A Delsarte–Yudin test of orthogonal simplices with 3, 4 and 6 vertices as a ground state of 1/r² on S⁹

N = 13 classical particles lie on the unit sphere in ℝ¹⁰, and r is the chord between two. The energy E sums 1/r² over all 78 pairs, and E₀ is its minimum. The candidate is the vertices of regular simplices of 3, 4 and 6 points, centred at 0 in mutually orthogonal subspaces.

Bounds are rounded outwards (lower ones down, upper ones up). Unlike other decimals, differences from a bound (also as percentages) use its printed value.

The simplices contain 3 pairs with inner product −1/2, 6 pairs with inner product −1/3 and 15 pairs with inner product −1/5, and the other 54 pairs are orthogonal.

With t = x·y = 1 − r²/2, a pair has f(t) = 1/(2 − 2t). The zonal polynomials of S⁹ are P₁ = t, P₂ = (10t² − 1)/9, P₃ = (4t³ − t)/3, … Decimals are calculated from unrounded values, and then rounded.
t | partners n (mean) | f | P₂ | P₃
−1/2 | 6/13 | 1/3 | 1/6 | 0
−1/3 | 12/13 | 3/8 | 1/81 | 5/81
−1/5 | 30/13 | 5/12 | −1/15 | 7/125
0 | 108/13 | 1/2 | −1/9 | 0
So E/N = ½ Σ n f = 73/26. The candidate's structure factors S_k = 1 + Σ n P_k are S₁ = 0, S₂ = 4/351, S₃ = 10409/8775, so it's a 1-design. Any configuration's S_k are sums of squares, and for h = Σ c_k P_k,
2E/N = 13c₀ − h(1) + Σ n (f − h) + Σ_(k≥1) c_k S_k.
A bound needs h ≤ f and c₁, c₂, … ≥ 0.

Interpolating f at its own −1/2, −1/2, −1/3, −1/3, −1/5, −1/5, 0, 0 gives Newton coefficients 1/3, 2/9, 1/6, 1/8, 5/48, 25/288, 25/288, 25/288, and h = 0.564426 + 0.665095 P₁ + (31523/46080) P₂ + (32767/55296) P₃ + (11473/27648) P₄ + (28963/129024) P₅ + (16445/193536) P₆ + (715/36864) P₇. It proves E₀/N ≥ 2.0437, and misses the candidate by (c₂S₂ + c₃S₃ + c₄S₄ + c₅S₅ + c₆S₆ + c₇S₇)/2 ≈ 0.764.

In an ideal 2-design, the 12 partners would have Σt = −1, Σt² = 3/10. Radau quadrature puts them at −1 and the root of 110t + 7, that is at −1, −0.0636, with weights 0.25, 11.75. Let h touch f nearby. The divided differences of f at −1, −1/15, −1/15 are
order 0: 1/4, 15/32, 15/32
order 1: 15/64, 225/512
order 2: 225/1024
Newton's products expand as
t + 1 = 1 + P₁
(t + 1)(t + 1/15) = 1/6 + (16/15) P₁ + (9/10) P₂
So h = 1067/2048 + (15/32) P₁ + (405/2048) P₂. The slack f − h = (225/1024)(t + 1)(t + 1/15)²/(1 − t) is nonnegative on [−1, 1). Hence E₀/N ≥ (13c₀ − h(1))/2 = (13 × 1067/2048 − 19/16)/2, and
2.7927 ≤ E₀/N ≤ 2.8077.

These bounds differ by 0.0150, which is 2.4% of the 0.621 saved over random positions. Of the slack, 21.2% comes from t = −1/2, 24.1% from t = −1/3, 20.1% from t = −1/5, 27.1% from t = 0 and 7.5% from S₂. The best of 100 numerical descents has the candidate's energy, to 0.01% of the gap, so its optimality is left open here.

Lower degrees give 2.769 (degree 1, contacts at −0.083).